Lowest energy at 4 flux quanta per cell in a square lattice with plane group p4mm

A spinless charge in the infinite plane has H = (−i∇ − A)² + V, with

V = −0.05 C₁ + 0.05 C₂ + 0.05 C₃
C₁ = cos x + cos y
C₂ = cos x cos y
C₃ = cos 2x + cos 2y

Lengths are in units of a/2π and energies of (2πħ/a)²/2m, for a square of side a. Reciprocal vectors G = (h, j) have integer entries, and |G|² = h² + j². The field B = curl A is uniform, and B times the cell's area is 2π × 4. Bound the bottom E₀ of the spectrum.

Bounds are rounded outwards (lower ones down, upper ones up) unless marked ≈, and the factors exp(−X/2) and √(1 − exp(−X)) below are rounded up. Percentages come from the printed numbers.

The cell's area is 4π², so B ≈ 0.6366198, and without V the Landau levels are (2n + 1)B. Term by term V ≥ −(0.05×2 + 0.05×1 + 0.05×2) = −0.25, and subdividing the cell proves V ≥ v = −0.111. Hence E₀ ≥ B + v ≥ 0.5256. By the diamagnetic inequality, E₀ is also at least its value with no field, which plane waves put above −0.0033. To mix the two, let K = (−i∇ − A)² ≥ B and write H = 0.9K + (0.1K + V). The bracket is at least the bottom of −0.1∇² + V, which plane waves put above −0.0202. So E₀ ≥ 0.9B − 0.0202 ≥ 0.5527, better than either.

Let P project on the lowest Landau level. It turns a wave exp(iG·r) into exp(−X/2) times a unitary, with X = |G|²/2B. These are the waves of V and V²:

wave | G² | sum of coefficients' sizes ≤ | X | exp(−X/2) ≤
C₁ | 1 | 2 | 0.785 | 0.676
C₂ | 2 | 1 | 1.571 | 0.456
C₃ | 4 | 2 | 3.142 | 0.208
C₄ = cos 2x cos y + cos x cos 2y | 5 | 2 | 3.93 | 0.141
C₅ = cos 2x cos 2y | 8 | 1 | 6.28 | 0.044
C₆ = cos 3x + cos 3y | 9 | 2 | 7.07 | 0.030
C₇ = cos 3x cos y + cos x cos 3y | 10 | 2 | 7.85 | 0.020
C₈ = cos 4x + cos 4y | 16 | 2 | 12.6 | 0.002

So ‖PVP‖ ≤ 0.1×0.676 + 0.05×0.456 + 0.1×0.208 = 0.1112. Each wave leaks out of the level with amplitude √(1 − exp(−X)), so the squared coupling to higher levels is at most (0.1×0.738 + 0.05×0.891 + 0.1×0.979)² ≤ 0.0468. It's also at most ‖PV²P‖, and
V² = 0.005625 − 0.005 C₁ + 0.01 C₂ + 0.001875 C₃ − 0.0075 C₄ + 0.005625 C₅ − 0.0025 C₆ + 0.0025 C₇ + 0.00125 C₈
makes that at most 0.005625 + 0.01×0.676 + 0.01×0.456 + 0.00375×0.208 + 0.015×0.141 + 0.005625×0.044 + 0.005×0.03 + 0.005×0.02 + 0.0025×0.002 ≤ 0.0204. The two blocks of H are at least B − 0.1112 ≥ 0.52541 and 3B + v ≥ 1.79885. The 2×2 matrix with that diagonal and squared coupling 0.0204 gives E₀ ≥ 0.5095, which is no improvement. From above, the level's Gaussian state damps each wave by exp(−X). Centred at (0, 0)π, where C₁ ≈ 2.00, C₂ ≈ 1.00 and C₃ ≈ 2.00, it gives E₀ ≤ 0.6058.

The unitaries for (1, 0) and (0, 1) commute up to exp(±2πi × 1/4), so they reduce to 4×4 clock and shift matrices, times phases exp(iθ₁) and exp(iθ₂). Now let P keep N levels. At each θ, Ritz's method gives an upper bound. Any E < (2N + 1)B + v is a lower one if no eigenvalue falls below it on subtracting [PV²P − (PVP)²]/[(2N + 1)B + v − E] (Schur). The best state's energy is stationary in θ, so a grid of half-spacing δ misses it by at most ½Σ|V(G)|(|h| + |j|)²δ² ≈ 0.350δ², an allowance that the lower bounds include.

N | (2N + 1)B + v | E₀ ≥ | E₀ ≤ | width/(B − E₀) | allowance for θ | time
1 | 1.80 | 0.6022 | 0.6040 | 5.4% | 8.2×10⁻⁶ | 0.5 s
2 | 3.07 | 0.60308 | 0.60391 | 2.5% | 8.2×10⁻⁶ | 0.5 s
4 | 5.62 | 0.60341 | 0.60354 | 0.39% | 8.2×10⁻⁶ | 0.9 s
8 | 10.71 | 0.603439 | 0.603451 | 0.036% | 8.2×10⁻⁶ | 1.3 s

So 0.603439 ≤ E₀ ≤ 0.603451, and the lattice lowers the energy by between 0.033168 and 0.033181. The lowest level's upper bound alone finds 98% of the proved 0.033168. At other fields:

flux quanta | B | E₀ | B − E₀
0 | 0 | [−0.0033, −0.0032] | [0.0032, 0.0033]
2 | 0.31831 | [0.2897, 0.2899] | [0.0284, 0.0287]
4 | 0.6366198 | [0.603439, 0.603451] | [0.033168, 0.033181]
8 | 1.27324 | [1.2238, 1.2239] | [0.0493, 0.0495]